# Bounds from the two-particle reduced Hamiltonian: two C–C σ bonds of malonaldehyde enol with its O1–C2–C3–C4 dihedral at 60°

Malonaldehyde enol (C₃H₄O₂, SMILES O=C/C=C\O, with its heavy atoms numbered from the left), turned about its C2–C3 bond so that the dihedral O1–C2–C3–C4 is 60° (from 180°). Bond lengths in Å: C2–C3 1.45; C3–C4 1.34. We keep 4 electrons in 4 localized RHF/6-31G orbitals, and freeze the other 34. Filled in the mean field: 1 = σ(C3–C4), 2 = σ(C2–C3). Empty: 3 = σ*(C2–C3), 4 = σ*(C3–C4).

H = Σ h_pq E_pq + ½ Σ (pq|rs) (E_pq E_rs − δ_qr E_ps), where E_pq = a†_p↑ a_q↑ + a†_p↓ a_q↓. It is defined by these rounded integrals, in units of 10 millihartree, with h_pq = h_qp and (pq|rs) = (qp|rs) = (rs|pq). Any others are zero.
h11 = −248, h22 = −238, h33 = −129, h44 = −120, h12 = −15, h13 = 4, h14 = −15, h23 = 17, h24 = −4, h34 = 6
(11|11) = 75, (11|22) = 41, (11|33) = 42, (11|44) = 68, (22|22) = 72, (22|33) = 66, (22|44) = 42, (33|33) = 65, (33|44) = 44, (44|44) = 67
(12|12) = 1, (13|13) = 2, (14|14) = 15, (23|23) = 15, (24|24) = 2, (34|34) = 2
(11|12) = 1, (11|13) = 1, (11|14) = −1, (11|23) = −10, (11|24) = 3, (22|12) = 1, (22|13) = −3, (22|14) = 9, (22|23) = 1, (22|24) = −1, (33|12) = 1, (33|13) = −2, (33|14) = 9, (33|24) = −1, (44|13) = 1, (44|23) = −10, (44|24) = 2
(12|13) = −1, (12|14) = 1, (12|23) = −1, (12|24) = 1, (12|34) = −1, (13|14) = −1, (13|23) = −1, (13|24) = −1, (13|34) = 2, (14|23) = −4, (14|24) = −1, (14|34) = 1, (23|34) = −1, (24|34) = −2

Proved bounds are rounded outwards, and the gaps between them come from the printed numbers. Means, estimates and other approximate numbers below are rounded one at a time, so a list of them can miss its exact total in the last digit, and one that shows as zero may just be small. The bounds and gains that are used to compare choices come from unrounded coefficients, so a proof with rounded ones can differ from them. Choices that are combined are tuned again together, so their gains do not simply add.

The aim is to bound the lowest energy E of 4 electrons from below, with a proof that diagonalizes only a two-particle matrix.

## A trial state

H is small enough to diagonalize numerically, so we use the ground state and its energy to choose a short trial state, allowing up to nine configurations and 36 determinants in all. For an upper bound, mix these configurations, where |2200⟩ means a†_1↑ a†_1↓ a†_2↑ a†_2↓ acting on the vacuum, and so on:
φ1 = |2200⟩
φ2 = |2020⟩
φ3 = |0202⟩
φ4 = |↑↑↓↓⟩ − 2|↑↓↑↓⟩ + |↑↓↓↑⟩ + |↓↑↑↓⟩ − 2|↓↑↓↑⟩ + |↓↓↑↑⟩
The determinant |2200⟩ has the energy −2·248 − 2·238 + 75 + 72 + 4·41 − 2·1 = −663. By the Slater–Condon rules, the lower triangle of ⟨φi|H + 663|φj⟩ is
φ1: 0
φ2: 15, 213
φ3: 15, 0, 250
φ4: −24, −18, −18, 2922
Take ψ = 100 φ1 − 7 φ2 − 6 φ3 + φ4. Then ⟨ψ|H + 663|ψ⟩ = −20973 and ⟨ψ|ψ⟩ = 10097, so E ≤ −663 − 20973/10097 ≤ −665.07.

## Putting every pair in the lowest pair state

Each of N particles belongs to N − 1 pairs, so H is the sum over all pairs of M/(N − 1), where M = h(1) + h(2) + (N − 1) v(1, 2) is Coleman's reduced Hamiltonian for two particles, and v is the repulsion. If M's lowest eigenvalue is m, then M − m is a sum of projectors on pair states, each of which contributes the square of an operator that removes a pair. There are N(N − 1)/2 pairs, so E ≥ N m/2.

Write s12 for the singlet pair state of orbitals 1 and 2, t12 for their triplets, and so on. The diagonal of M is 2 h_pp + (N − 1)(pp|pp) for s_pp, and h_pp + h_qq + (N − 1)((pp|qq) ± (pq|pq)) for s_pq and t_pq. All eigenvalues below include the off-diagonal elements too, and were bounded in exact arithmetic.

With N = 4 electrons, the diagonal is
s11 −271, s12 −360, s13 −245, s14 −119, s22 −260, s23 −124, s24 −226, s33 −63, s34 −111, s44 −39
t12 −366, t13 −257, t14 −209, t23 −214, t24 −238, t34 −123
Its lowest singlet and triplet eigenvalues are at least −369.39 and −367.73, so E ≥ −2·369.39 = −738.78.

The same can be done with the 4 holes. The completely filled state has the energy −53. Holes repel each other as electrons do, and their one-particle matrix is minus the Fock matrix of that state, h′_pq = −h_pq − Σ_r (2 (pq|rr) − (pr|rq)):
h′11 = −111, h′22 = −114, h′33 = −221, h′44 = −236, h′12 = 9, h′13 = 1, h′14 = −17, h′23 = 19, h′24 = −1, h′34 = −7

With N = 4 holes, the diagonal is
s11 3, s12 −99, s13 −200, s14 −98, s22 −12, s23 −92, s24 −218, s33 −247, s34 −319, s44 −271
t12 −105, t13 −212, t14 −188, t23 −182, t24 −230, t34 −331
Its lowest singlet and triplet eigenvalues are at least −327.12 and −331.69, so E ≥ −53 − 2·331.69 = −716.38.

Holes do better, so go on with holes. The bound is still about 51.3 below the upper bound.

## Limits on how the pairs can be distributed

From now on let s12 and t12 also stand for the mean numbers of hole pairs in those states, and n1 for the mean number of holes in orbital 1. Counting pairs gives 3 n1 = 2 s11 + Σ_q (s1q + t1q), over q ≠ 1. The bound lets all 6 pairs sit in one state, which fermions can't do. None of these quantities can be negative:
- 3 − Σ s, summed over all singlet states, which is half the excess of the total spin squared over its least value.
- 1 − n_p + s_pp, 2 − n_p − n_q + 2 s_pq and 6 − 3 n_p − 3 n_q + 2 t_pq, from squaring the operators that add a pair of holes (the D condition).
- n_p − 2 s_pp, n_p + s_pq − t_pq and 3 n_p − 3 s_pq − t_pq, from squaring the operators that flip a spin in p, or move a particle from p to q without or with a spin matrix (the G condition).
Subtracting any positive multiples of them from H only lowers it, and changes only the diagonal of M and a constant. Subtracting x s_pq or x t_pq lowers that element by 3x, and subtracting x n_p lowers each element by x for each of its particles in p.

Optimizing all 45 quantities together shows that they could raise the bound to about −680.73 (computed, not proved), and we look for a short proof that comes close to that. We add a few quantities at a time, and stop when the rest would close little of the gap to the upper bound.

## Round 1

The bound so far would be reached by about these numbers of pairs, after sharing out any under 0.1 among the rest:
t34 = 6
They imply n ≈ (0.00, 0.00, 2.00, 2.00), against (0.01, 0.01, 1.99, 1.99) in ψ. By itself a quantity can help only if it is negative for these numbers, and it can be used most heavily if it is nearly zero in ψ. Each table has a selection of the quantities not yet subtracted. Of those that are clearly negative, it has up to seven that are most negative compared with their effect on M, and any with Σ s. Of those that are clearly positive, it has the one that is smallest in ψ. The last column is what each quantity would add alone, with the best multiples (computed, not proved).

| quantity | for these numbers | in ψ | gain |
| --- | --- | --- | --- |
| 3 − Σ s | 3.00 | 0.00 | 0.0 |
| 1 − n3 + s33 | −1.00 | 0.00 | 28.5 |
| 1 − n4 + s44 | −1.00 | 0.00 | 19.6 |
| 2 − n3 − n4 + 2 s34 | −2.00 | 0.00 | 1.6 |
| n3 + s34 − t34 | −4.00 | 0.01 | 3.2 |
| n4 + s34 − t34 | −4.00 | 0.01 | 3.1 |

Optimizing these together, and leaving out those that add little, leads us to subtract
2.2(3 − Σ s) + 32(1 − n3 + s33) + 10(1 − n4 + s44)

This leaves the constant 48.6 to pay, and the diagonal of M becomes
s11 9.6, s12 −92.4, s13 −161.4, s14 −81.4, s22 −5.4, s23 −53.4, s24 −201.4, s33 −272.4, s34 −270.4, s44 −274.4
t12 −105, t13 −180, t14 −178, t23 −150, t24 −220, t34 −289
Its lowest singlet and triplet eigenvalues are at least −289.9 and −289.86, so E ≥ −53 − 2·289.9 − 48.6 = −681.4.

## Where the slack is

As we saw, all the quantities together give about −680.73. They only change the diagonal of M. The full D, Q and G conditions, whose squares also mix different orbitals, would give about −665.26 with the same limit on the spin (both computed, not proved).

The lower bound is at most 16.33 below the upper bound. Evaluating each nonnegative part in ψ shows where that slack lies.

| part | slack |
| --- | --- |
| 2.2(3 − Σ s) | 0.00 |
| 32(1 − n3 + s33) | 0.16 |
| 10(1 − n4 + s44) | 0.04 |
| the pairs above the lowest eigenvalue of M | 16.13 |

## Result

So −681.40 ≤ E ≤ −665.07 is proved for this Hamiltonian. The window is 16.33 wide (about 163 millihartree). Diagonalizing in floating point gives E ≈ −665.21, which isn't part of the proof.

# The same method for 4 electrons in 4 orbitals of the singlet [CH]C(C)C

The singlet C₄H₈ (SMILES [CH]C(C)C, with its heavy atoms numbered from the left). Bond lengths in Å: C1–C2 1.44. We keep 4 electrons in 4 atom-centred combinations of RHF/cc-pVDZ orbitals, and freeze the other 28. They are 1 = sp(C1), 2 = sp(C1→C2), 3 = sp(C2→C1), 4 = p(C1).

H = Σ h_pq E_pq + ½ Σ (pq|rs) (E_pq E_rs − δ_qr E_ps), where E_pq = a†_p↑ a_q↑ + a†_p↓ a_q↓. It is defined by these rounded integrals, in units of 10 millihartree, with h_pq = h_qp and (pq|rs) = (qp|rs) = (rs|pq). Any others are zero.
h11 = −187, h22 = −199, h33 = −166, h44 = −175, h12 = −13, h13 = −5, h23 = −54, h24 = −1, h34 = 3
(11|11) = 62, (11|22) = 54, (11|33) = 34, (11|44) = 53, (22|22) = 81, (22|33) = 52, (22|44) = 60, (33|33) = 83, (33|44) = 40, (44|44) = 59
(12|12) = 4, (13|13) = 1, (14|14) = 7, (23|23) = 2, (24|24) = 6
(11|12) = 1, (11|13) = 3, (11|23) = −1, (11|24) = −1, (22|12) = 3, (22|23) = 3, (22|24) = −1, (33|12) = 2, (33|13) = −5, (33|14) = −1, (33|23) = 2, (33|24) = −1, (44|12) = 2, (44|13) = 1, (44|24) = −1
(12|23) = 1, (14|24) = 3

The aim is to bound the lowest energy E of 4 electrons from below, with a proof that diagonalizes only a two-particle matrix.

## A trial state

H is small enough to diagonalize numerically, so we use the ground state and its energy to choose a short trial state, allowing up to nine configurations and 36 determinants in all. For an upper bound, mix these configurations, where |2↑↓0⟩ means a†_1↑ a†_1↓ a†_2↑ a†_3↓ acting on the vacuum, and so on:
φ1 = |2↑↓0⟩ − |2↓↑0⟩
φ2 = |2020⟩
φ3 = |2200⟩
φ4 = |0↑↓2⟩ − |0↓↑2⟩
φ5 = |0022⟩
φ6 = |0202⟩
φ7 = |↑2↓0⟩ − |↓2↑0⟩
The determinant |2↑↓0⟩ has the energy −2·187 − 199 − 166 + 62 + 2·54 + 2·34 + 52 − 4 − 1 = −454. By the Slater–Condon rules, the lower triangle of ⟨φi|H + 454|φj⟩ is
φ1: 4
φ2: −108, 27
φ3: −106, 2, 33
φ4: 14, 0, 0, 92
φ5: 0, 7, 0, −104, 74
φ6: 0, 0, 7, −102, 2, 74
φ7: 14, −2, −6, −6, 0, 0, 50
Take ψ = 50 φ1 + 45 φ2 + 42 φ3 − 7 φ4 − 6 φ5 − 6 φ6 − 2 φ7. Then ⟨ψ|H + 454|ψ⟩ = −826585 and ⟨ψ|ψ⟩ = 8967, so E ≤ −454 − 826585/8967 ≤ −546.18.

## Putting every pair in the lowest pair state

All eigenvalues below include the off-diagonal elements too, and were bounded in exact arithmetic.

With N = 4 electrons, the diagonal is
s11 −188, s12 −212, s13 −248, s14 −182, s22 −155, s23 −203, s24 −176, s33 −83, s34 −221, s44 −173
t12 −236, t13 −254, t14 −224, t23 −215, t24 −212, t34 −221
Its lowest singlet and triplet eigenvalues are at least −297.39 and −302.82, so E ≥ −2·302.82 = −605.64.

The same can be done with the 4 holes. The completely filled state has the energy −37. Holes repel each other as electrons do, and their one-particle matrix is minus the Fock matrix of that state, h′_pq = −h_pq − Σ_r (2 (pq|rr) − (pr|rq)):
h′11 = −145, h′22 = −202, h′33 = −166, h′44 = −177, h′12 = 4, h′13 = 6, h′14 = 2, h′23 = 51, h′24 = 7, h′34 = −3

With N = 4 holes, the diagonal is
s11 −104, s12 −173, s13 −206, s14 −142, s22 −161, s23 −206, s24 −181, s33 −83, s34 −223, s44 −177
t12 −197, t13 −212, t14 −184, t23 −218, t24 −217, t34 −223
Its lowest singlet and triplet eigenvalues are at least −293.92 and −271.52, so E ≥ −37 − 2·293.92 = −624.84.

Electrons do better, so go on with electrons. The bound is still about 59.5 below the upper bound.

## Limits on how the pairs can be distributed

From now on let s12 and t12 also stand for the mean numbers of electron pairs in those states, and n1 for the mean number of electrons in orbital 1. Counting pairs gives 3 n1 = 2 s11 + Σ_q (s1q + t1q), over q ≠ 1. None of these quantities can be negative:
- 3 − Σ s, summed over all singlet states, which is half the excess of the total spin squared over its least value.
- 1 − n_p + s_pp, 2 − n_p − n_q + 2 s_pq and 6 − 3 n_p − 3 n_q + 2 t_pq, from squaring the operators that add a pair of electrons (the Q condition).
- n_p − 2 s_pp, n_p + s_pq − t_pq and 3 n_p − 3 s_pq − t_pq, from squaring the operators that flip a spin in p, or move a particle from p to q without or with a spin matrix (the G condition).
Subtracting x s_pq or x t_pq lowers that element by 3x, and subtracting x n_p lowers each element by x for each of its particles in p.

Optimizing all 45 quantities together shows that they could raise the bound to about −575.30 (computed, not proved), and we look for a short proof that comes close to that.

## Round 1

The bound so far would be reached by about these numbers of pairs, after sharing out any under 0.1 among the rest:
t12 = 2.52, t13 = 3.48
They imply n ≈ (2.00, 0.84, 1.16, 0.00), against (1.96, 0.97, 1.03, 0.04) in ψ. The last column is what each quantity would add alone, with the best multiples (computed, not proved).

| quantity | for these numbers | in ψ | gain |
| --- | --- | --- | --- |
| 3 − Σ s | 3.00 | 0.00 | 0.0 |
| 1 − n1 + s11 | −1.00 | 0.02 | 22.5 |
| 1 − n3 + s33 | −0.16 | 0.20 | 1.5 |
| 2 − n1 − n2 + 2 s12 | −0.84 | 0.02 | 2.2 |
| n2 + s12 − t12 | −1.68 | 0.02 | 4.1 |
| 2 − n1 − n3 + 2 s13 | −1.16 | 0.02 | 1.8 |
| n1 + s13 − t13 | −1.48 | 0.95 | 2.3 |
| n3 + s13 − t13 | −2.32 | 0.02 | 3.4 |

Optimizing these together, and leaving out those that add little, leads us to subtract
0.5(3 − Σ s) + 28.1(1 − n1 + s11) + 18.5(1 − n3 + s33)

This leaves the constant 48.1 to pay, and the diagonal of M becomes
s11 −214.6, s12 −182.4, s13 −199.9, s14 −152.4, s22 −153.5, s23 −183, s24 −174.5, s33 −100, s34 −201, s44 −171.5
t12 −207.9, t13 −207.4, t14 −195.9, t23 −196.5, t24 −212, t34 −202.5
Its lowest singlet and triplet eigenvalues are at least −265.77 and −265.77, so E ≥ −2·265.77 − 48.1 = −579.64.

## Round 2

The bound so far would be reached by about these numbers of pairs, after sharing out any under 0.1 among the rest:
s12 = 0.55, s13 = 0.89, s22 = 0.31, s23 = 0.95, s33 = 0.28, t12 = 0.75, t13 = 0.83, t24 = 0.78, t34 = 0.66
They imply n ≈ (1.01, 1.22, 1.30, 0.48).

| quantity | for these numbers | in ψ | gain |
| --- | --- | --- | --- |
| n4 − 2 s44 | 0.48 | 0.00 | 0.0 |
| 3 n1 − 3 s13 − t13 | −0.48 | 2.85 | 0.2 |
| 6 − 3 n2 − 3 n3 + 2 t23 | −1.54 | 0.00 | 1.5 |
| n4 + s24 − t24 | −0.30 | 0.02 | 0.9 |
| n4 + s34 − t34 | −0.18 | 0.02 | 0.2 |

Optimizing these together with the ones subtracted earlier, and leaving out those that add little, leads us to subtract, in all,
31.2(1 − n1 + s11) + 22.9(1 − n3 + s33) + 3.9(6 − 3 n2 − 3 n3 + 2 t23) + 7(n4 + s24 − t24)

This leaves the constant 77.5 to pay, and the diagonal of M becomes
s11 −219.2, s12 −169.1, s13 −182.2, s14 −157.8, s22 −131.6, s23 −156.7, s24 −192.3, s33 −82.5, s34 −193.4, s44 −187
t12 −193.1, t13 −188.2, t14 −199.8, t23 −192.1, t24 −186.3, t34 −193.4
Its lowest singlet and triplet eigenvalues are at least −248.92 and −248.92, so E ≥ −2·248.92 − 77.5 = −575.34.

## Where the slack is

As we saw, all the quantities together give about −575.30. They only change the diagonal of M. The full D, Q and G conditions, whose squares also mix different orbitals, would give about −546.46 with the same limit on the spin (both computed, not proved).

The lower bound is at most 29.16 below the upper bound.

| part | slack |
| --- | --- |
| 31.2(1 − n1 + s11) | 0.59 |
| 22.9(1 − n3 + s33) | 4.60 |
| 3.9(6 − 3 n2 − 3 n3 + 2 t23) | 0.00 |
| 7(n4 + s24 − t24) | 0.13 |
| the pairs above the lowest eigenvalue of M | 23.84 |

## Result

So −575.34 ≤ E ≤ −546.18 is proved for this Hamiltonian. The window is 29.16 wide (about 292 millihartree). Diagonalizing in floating point gives E ≈ −546.36, which isn't part of the proof.

# The same method for 4 electrons in 4 orbitals of the singlet [CH]C(C)C with its C1–C2 bond stretched to 1.70 Å

The singlet C₄H₈ (SMILES [CH]C(C)C, with its heavy atoms numbered from the left), with its C1–C2 bond stretched from 1.44 to 1.70 Å. We keep 4 electrons in 4 atom-centred combinations of RHF/cc-pVDZ orbitals, and freeze the other 28. They are 1 = sp(C1), 2 = sp(C1→C2), 3 = sp(C2→C1), 4 = p(C1).

H = Σ h_pq E_pq + ½ Σ (pq|rs) (E_pq E_rs − δ_qr E_ps), where E_pq = a†_p↑ a_q↑ + a†_p↓ a_q↓. It is defined by these rounded integrals, in units of 10 millihartree, with h_pq = h_qp and (pq|rs) = (qp|rs) = (rs|pq). Any others are zero.
h11 = −187, h22 = −190, h33 = −150, h44 = −173, h12 = −16, h13 = −7, h14 = 1, h23 = −33, h34 = 2
(11|11) = 64, (11|22) = 53, (11|33) = 30, (11|44) = 54, (22|22) = 74, (22|33) = 44, (22|44) = 58, (33|33) = 77, (33|44) = 34, (44|44) = 60
(12|12) = 5, (13|13) = 1, (14|14) = 8, (23|23) = 1, (24|24) = 5
(11|12) = 1, (11|13) = 2, (11|23) = −1, (11|24) = −1, (22|12) = 5, (22|23) = 1, (22|24) = −1, (33|12) = 4, (33|13) = −3, (33|14) = −1, (33|23) = 1, (33|24) = −1, (44|12) = 2, (44|13) = 1, (44|23) = −1, (44|24) = −1
(12|13) = −1, (12|23) = 1, (14|24) = 3

The aim is to bound the lowest energy E of 4 electrons from below, with a proof that diagonalizes only a two-particle matrix.

## A trial state

H is small enough to diagonalize numerically, so we use the ground state and its energy to choose a short trial state, allowing up to nine configurations and 36 determinants in all. For an upper bound, mix these configurations, where |2↑↓0⟩ means a†_1↑ a†_1↓ a†_2↑ a†_3↓ acting on the vacuum, and so on:
φ1 = |2↑↓0⟩ − |2↓↑0⟩
φ2 = |2020⟩
φ3 = |2200⟩
φ4 = |0↑↓2⟩ − |0↓↑2⟩
φ5 = |0022⟩
φ6 = |0202⟩
φ7 = |↑↓20⟩ − |↓↑20⟩
The determinant |2↑↓0⟩ has the energy −2·187 − 190 − 150 + 64 + 2·53 + 2·30 + 44 − 5 − 1 = −446. By the Slater–Condon rules, the lower triangle of ⟨φi|H + 446|φj⟩ is
φ1: 2
φ2: −66, 31
φ3: −66, 1, 32
φ4: 16, 0, 0, 88
φ5: 0, 8, 0, −68, 73
φ6: 0, 0, 8, −68, 1, 76
φ7: 20, −14, 0, 0, 6, 0, 100
Take ψ = 20 φ1 + 16 φ2 + 16 φ3 − 4 φ4 − 3 φ5 − 3 φ6 − φ7. Then ⟨ψ|H + 446|ψ⟩ = −71849 and ⟨ψ|ψ⟩ = 1364, so E ≤ −446 − 71849/1364 ≤ −498.67.

## Putting every pair in the lowest pair state

All eigenvalues below include the off-diagonal elements too, and were bounded in exact arithmetic.

With N = 4 electrons, the diagonal is
s11 −182, s12 −203, s13 −244, s14 −174, s22 −158, s23 −205, s24 −174, s33 −69, s34 −221, s44 −166
t12 −233, t13 −250, t14 −222, t23 −211, t24 −204, t34 −221
Its lowest singlet and triplet eigenvalues are at least −273.39 and −275.76, so E ≥ −2·275.76 = −551.52.

The same can be done with the 4 holes. The completely filled state has the energy −73. Holes repel each other as electrons do, and their one-particle matrix is minus the Fock matrix of that state, h′_pq = −h_pq − Σ_r (2 (pq|rr) − (pr|rq)):
h′11 = −137, h′22 = −183, h′33 = −141, h′44 = −166, h′12 = 1, h′13 = 7, h′14 = 1, h′23 = 34, h′24 = 6, h′34 = −2

With N = 4 holes, the diagonal is
s11 −82, s12 −146, s13 −185, s14 −117, s22 −144, s23 −189, s24 −160, s33 −51, s34 −205, s44 −152
t12 −176, t13 −191, t14 −165, t23 −195, t24 −190, t34 −205
Its lowest singlet and triplet eigenvalues are at least −238.99 and −231.11, so E ≥ −73 − 2·238.99 = −550.98.

Holes do better, so go on with holes. The bound is still about 52.3 below the upper bound.

## Limits on how the pairs can be distributed

From now on let s12 and t12 also stand for the mean numbers of hole pairs in those states, and n1 for the mean number of holes in orbital 1. Counting pairs gives 3 n1 = 2 s11 + Σ_q (s1q + t1q), over q ≠ 1. None of these quantities can be negative:
- 3 − Σ s, summed over all singlet states, which is half the excess of the total spin squared over its least value.
- 1 − n_p + s_pp, 2 − n_p − n_q + 2 s_pq and 6 − 3 n_p − 3 n_q + 2 t_pq, from squaring the operators that add a pair of holes (the D condition).
- n_p − 2 s_pp, n_p + s_pq − t_pq and 3 n_p − 3 s_pq − t_pq, from squaring the operators that flip a spin in p, or move a particle from p to q without or with a spin matrix (the G condition).
Subtracting x s_pq or x t_pq lowers that element by 3x, and subtracting x n_p lowers each element by x for each of its particles in p.

Optimizing all 45 quantities together shows that they could raise the bound to about −528.22 (computed, not proved), and we look for a short proof that comes close to that.

## Round 1

The bound so far would be reached by about these numbers of pairs, after sharing out any under 0.1 among the rest:
s13 = 0.39, s22 = 1.29, s23 = 3.75, s33 = 0.29, s34 = 0.28
They imply n ≈ (0.13, 2.11, 1.67, 0.09), against (0.07, 1.00, 1.00, 1.93) in ψ. That puts more than two holes in orbital 2. The last column is what each quantity would add alone, with the best multiples (computed, not proved).

| quantity | for these numbers | in ψ | gain |
| --- | --- | --- | --- |
| 3 − Σ s | −3.00 | 0.00 | 7.9 |
| 1 − n3 + s33 | −0.38 | 0.20 | 5.7 |
| n4 − 2 s44 | 0.09 | 0.00 | 0.0 |
| 6 − 3 n1 − 3 n2 + 2 t12 | −0.72 | 2.89 | 1.3 |
| 3 n1 − 3 s13 − t13 | −0.78 | 0.11 | 1.9 |
| 6 − 3 n2 − 3 n3 + 2 t23 | −5.33 | 0.00 | 15.0 |
| 3 n2 − 3 s23 − t23 | −4.92 | 1.17 | 9.0 |
| 3 n3 − 3 s23 − t23 | −6.25 | 1.17 | 8.9 |

Optimizing these together, and leaving out those that add little, leads us to subtract
16.9(1 − n3 + s33) + 2.7(6 − 3 n2 − 3 n3 + 2 t23)

This leaves the constant 33.1 to pay, and the diagonal of M becomes
s11 −82, s12 −137.9, s13 −160, s14 −117, s22 −127.8, s23 −155.9, s24 −151.9, s33 −51.7, s34 −180, s44 −152
t12 −167.9, t13 −166, t14 −165, t23 −178.1, t24 −181.9, t34 −180
Its lowest singlet and triplet eigenvalues are at least −213.62 and −213.71, so E ≥ −73 − 2·213.71 − 33.1 = −533.52.

## Round 2

The bound so far would be reached by about these numbers of pairs, after sharing out any under 0.1 among the rest:
s23 = 0.15, t14 = 0.2, t24 = 2.79, t34 = 2.86
They imply n ≈ (0.07, 0.98, 1.00, 1.95).

| quantity | for these numbers | in ψ | gain |
| --- | --- | --- | --- |
| 3 − Σ s | 2.85 | 0.00 | 0.0 |
| 1 − n4 + s44 | −0.95 | 0.04 | 4.2 |
| 2 − n2 − n4 + 2 s24 | −0.93 | 0.04 | 2.8 |
| n2 + s24 − t24 | −1.81 | 0.04 | 4.2 |
| n4 + s24 − t24 | −0.84 | 0.96 | 2.4 |
| 2 − n3 − n4 + 2 s34 | −0.95 | 0.04 | 1.6 |
| n3 + s34 − t34 | −1.86 | 0.04 | 3.4 |
| n4 + s34 − t34 | −0.91 | 0.96 | 1.6 |

Optimizing these together with the ones subtracted earlier, and leaving out those that add little, leads us to subtract, in all,
30.3(1 − n3 + s33) + 5.5(1 − n4 + s44) + 4.9(6 − 3 n2 − 3 n3 + 2 t23) + 3.2(n4 + s24 − t24)

This leaves the constant 65.2 to pay, and the diagonal of M becomes
s11 −82, s12 −131.3, s13 −140, s14 −114.7, s22 −114.6, s23 −129.3, s24 −152.6, s33 −51.9, s34 −157.7, s44 −163.9
t12 −161.3, t13 −146, t14 −162.7, t23 −164.7, t24 −163.4, t34 −157.7
Its lowest singlet and triplet eigenvalues are at least −195.15 and −195.15, so E ≥ −73 − 2·195.15 − 65.2 = −528.5.

## Where the slack is

As we saw, all the quantities together give about −528.22. They only change the diagonal of M. The full D, Q and G conditions, whose squares also mix different orbitals, would give about −499.15 with the same limit on the spin (both computed, not proved).

The lower bound is at most 29.83 below the upper bound.

| part | slack |
| --- | --- |
| 30.3(1 − n3 + s33) | 5.93 |
| 5.5(1 − n4 + s44) | 0.20 |
| 4.9(6 − 3 n2 − 3 n3 + 2 t23) | 0.02 |
| 3.2(n4 + s24 − t24) | 3.08 |
| the pairs above the lowest eigenvalue of M | 20.59 |
| rounding of the total and of the rows above | 0.01 |

## Result

So −528.50 ≤ E ≤ −498.67 is proved for this Hamiltonian. The window is 29.83 wide (about 298 millihartree). Diagonalizing in floating point gives E ≈ −498.88, which isn't part of the proof.

# The same method for 4 electrons in 4 orbitals of the singlet [CH]C(C)C with its C1–C2 bond stretched to 2.40 Å

The singlet C₄H₈ (SMILES [CH]C(C)C, with its heavy atoms numbered from the left), with its C1–C2 bond stretched from 1.44 to 2.40 Å. We keep 4 electrons in 4 atom-centred combinations of RHF/cc-pVDZ orbitals, and freeze the other 28. They are 1 = sp(C1), 2 = p(C1→C2), 3 = sp(C2→C1), 4 = p(C1).

H = Σ h_pq E_pq + ½ Σ (pq|rs) (E_pq E_rs − δ_qr E_ps), where E_pq = a†_p↑ a_q↑ + a†_p↓ a_q↓. It is defined by these rounded integrals, in units of 10 millihartree, with h_pq = h_qp and (pq|rs) = (qp|rs) = (rs|pq). Any others are zero.
h11 = −187, h22 = −165, h33 = −114, h44 = −165, h12 = −12, h13 = −4, h23 = −10
(11|11) = 64, (11|22) = 51, (11|33) = 24, (11|44) = 55, (22|22) = 59, (22|33) = 30, (22|44) = 53, (33|33) = 64, (33|44) = 25, (44|44) = 61
(12|12) = 7, (14|14) = 9, (23|23) = 1, (24|24) = 3
(11|12) = −1, (11|13) = 1, (11|23) = −2, (22|12) = 4, (22|23) = −1, (33|12) = 4, (33|13) = −1, (33|23) = −1, (44|12) = 1, (44|23) = −1
(12|13) = −1, (12|23) = 1, (14|24) = 2

The aim is to bound the lowest energy E of 4 electrons from below, with a proof that diagonalizes only a two-particle matrix.

## A trial state

H is small enough to diagonalize numerically, so we use the ground state and its energy to choose a short trial state, allowing up to nine configurations and 36 determinants in all. For an upper bound, mix these configurations, where |2↑↓0⟩ means a†_1↑ a†_1↓ a†_2↑ a†_3↓ acting on the vacuum, and so on:
φ1 = |2↑↓0⟩ − |2↓↑0⟩
φ2 = |2200⟩
φ3 = |2020⟩
φ4 = |0↑↓2⟩ − |0↓↑2⟩
φ5 = |0202⟩
φ6 = |0022⟩
φ7 = |↑↓20⟩ − |↓↑20⟩
The determinant |2↑↓0⟩ has the energy −2·187 − 165 − 114 + 64 + 2·51 + 2·24 + 30 − 7 = −416. By the Slater–Condon rules, the lower triangle of ⟨φi|H + 416|φj⟩ is
φ1: 2
φ2: −28, 25
φ3: −28, 1, 38
φ4: 18, 0, 0, 104
φ5: 0, 9, 0, −26, 82
φ6: 0, 0, 9, −26, 1, 83
φ7: 12, 0, −10, 0, 0, 4, 130
Take ψ = 20 φ1 + 13 φ2 + 10 φ3 − 3 φ4 − 2 φ5 − 2 φ6 − φ7. Then ⟨ψ|H + 416|ψ⟩ = −18817 and ⟨ψ|ψ⟩ = 1097, so E ≤ −416 − 18817/1097 ≤ −433.15.

## Putting every pair in the lowest pair state

All eigenvalues below include the off-diagonal elements too, and were bounded in exact arithmetic.

With N = 4 electrons, the diagonal is
s11 −182, s12 −178, s13 −229, s14 −160, s22 −153, s23 −186, s24 −162, s33 −36, s34 −204, s44 −147
t12 −220, t13 −229, t14 −214, t23 −192, t24 −180, t34 −204
Its lowest singlet and triplet eigenvalues are at least −238.49 and −238.62, so E ≥ −2·238.62 = −477.24.

The same can be done with the 4 holes. The completely filled state has the energy −102. Holes repel each other as electrons do, and their one-particle matrix is minus the Fock matrix of that state, h′_pq = −h_pq − Σ_r (2 (pq|rr) − (pr|rq)):
h′11 = −121, h′22 = −151, h′33 = −107, h′44 = −150, h′12 = 1, h′13 = 5, h′23 = 17

With N = 4 holes, the diagonal is
s11 −50, s12 −98, s13 −156, s14 −79, s22 −125, s23 −165, s24 −133, s33 −22, s34 −182, s44 −117
t12 −140, t13 −156, t14 −133, t23 −171, t24 −151, t34 −182
Its lowest singlet and triplet eigenvalues are at least −185.77 and −187.92, so E ≥ −102 − 2·187.92 = −477.84.

Electrons do better, so go on with electrons. The bound is still about 44.1 below the upper bound.

## Limits on how the pairs can be distributed

From now on let s12 and t12 also stand for the mean numbers of electron pairs in those states, and n1 for the mean number of electrons in orbital 1. Counting pairs gives 3 n1 = 2 s11 + Σ_q (s1q + t1q), over q ≠ 1. None of these quantities can be negative:
- 3 − Σ s, summed over all singlet states, which is half the excess of the total spin squared over its least value.
- 1 − n_p + s_pp, 2 − n_p − n_q + 2 s_pq and 6 − 3 n_p − 3 n_q + 2 t_pq, from squaring the operators that add a pair of electrons (the Q condition).
- n_p − 2 s_pp, n_p + s_pq − t_pq and 3 n_p − 3 s_pq − t_pq, from squaring the operators that flip a spin in p, or move a particle from p to q without or with a spin matrix (the G condition).
Subtracting x s_pq or x t_pq lowers that element by 3x, and subtracting x n_p lowers each element by x for each of its particles in p.

Optimizing all 45 quantities together shows that they could raise the bound to about −459.59 (computed, not proved), and we look for a short proof that comes close to that.

## Round 1

The bound so far would be reached by about these numbers of pairs, after sharing out any under 0.1 among the rest:
t12 = 2.12, t13 = 3.88
They imply n ≈ (2.00, 0.71, 1.29, 0.00), against (1.95, 1.06, 0.94, 0.05) in ψ. The last column is what each quantity would add alone, with the best multiples (computed, not proved).

| quantity | for these numbers | in ψ | gain |
| --- | --- | --- | --- |
| 3 − Σ s | 3.00 | 0.00 | 0.0 |
| 1 − n1 + s11 | −1.00 | 0.02 | 5.3 |
| 1 − n3 + s33 | −0.29 | 0.16 | 1.3 |
| 2 − n1 − n2 + 2 s12 | −0.71 | 0.03 | 0.1 |
| n2 + s12 − t12 | −1.41 | 0.03 | 0.1 |
| 2 − n1 − n3 + 2 s13 | −1.29 | 0.02 | 0.0 |
| n1 + s13 − t13 | −1.88 | 1.04 | 0.1 |
| n3 + s13 − t13 | −2.59 | 0.03 | 0.1 |

Optimizing these together, and leaving out those that add little, leads us to subtract
2.4(3 − Σ s) + 17.3(1 − n1 + s11)

This leaves the constant 24.5 to pay, and the diagonal of M becomes
s11 −192.1, s12 −153.5, s13 −204.5, s14 −135.5, s22 −145.8, s23 −178.8, s24 −154.8, s33 −28.8, s34 −196.8, s44 −139.8
t12 −202.7, t13 −211.7, t14 −196.7, t23 −192, t24 −180, t34 −204
Its lowest singlet and triplet eigenvalues are at least −221.54 and −221.54, so E ≥ −2·221.54 − 24.5 = −467.58.

## Round 2

The bound so far would be reached by about these numbers of pairs, after sharing out any under 0.1 among the rest:
s11 = 1.34, s12 = 0.47, s13 = 0.94, s22 = 0.11, s44 = 0.17, t12 = 1.08, t13 = 1.89
They imply n ≈ (2.35, 0.59, 0.94, 0.11).

| quantity | for these numbers | in ψ | gain |
| --- | --- | --- | --- |
| n1 − 2 s11 | −0.33 | 0.00 | 2.0 |
| n4 − 2 s44 | −0.23 | 0.00 | 1.0 |
| 6 − 3 n1 − 3 n2 + 2 t12 | −0.67 | 0.07 | 1.0 |
| 3 n2 − 3 s12 − t12 | −0.72 | 0.07 | 1.2 |
| 3 n3 − 3 s13 − t13 | −1.88 | 0.08 | 4.3 |
| 2 − n1 − n4 + 2 s14 | −0.47 | 0.00 | 5.5 |
| 6 − 3 n1 − 3 n4 + 2 t14 | −1.40 | 0.01 | 4.5 |
| 6 − 3 n2 − 3 n3 + 2 t23 | 1.40 | 0.00 | 0.0 |

Optimizing these together with the ones subtracted earlier, and leaving out those that add little, leads us to subtract, in all,
20.5(1 − n1 + s11) + 3.2(n4 − 2 s44) + 1.6(3 n3 − 3 s13 − t13) + 13.3(2 − n1 − n4 + 2 s14)

This leaves the constant 47.1 to pay, and the diagonal of M becomes
s11 −175.9, s12 −144.2, s13 −185.6, s14 −195.9, s22 −153, s23 −190.8, s24 −151.9, s33 −45.6, s34 −198.7, s44 −107.6
t12 −186.2, t13 −195.2, t14 −170.1, t23 −196.8, t24 −169.9, t34 −198.7
Its lowest singlet and triplet eigenvalues are at least −206.38 and −206.4, so E ≥ −2·206.4 − 47.1 = −459.9.

## Where the slack is

As we saw, all the quantities together give about −459.59. They only change the diagonal of M. The full D, Q and G conditions, whose squares also mix different orbitals, would give about −433.77 with the same limit on the spin (both computed, not proved).

The lower bound is at most 26.75 below the upper bound.

| part | slack |
| --- | --- |
| 20.5(1 − n1 + s11) | 0.49 |
| 3.2(n4 − 2 s44) | 0.00 |
| 1.6(3 n3 − 3 s13 − t13) | 0.12 |
| 13.3(2 − n1 − n4 + 2 s14) | 0.02 |
| the pairs above the lowest eigenvalue of M | 26.11 |
| rounding of the total and of the rows above | 0.01 |

## Result

So −459.90 ≤ E ≤ −433.15 is proved for this Hamiltonian. The window is 26.75 wide (about 268 millihartree). Diagonalizing in floating point gives E ≈ −433.37, which isn't part of the proof.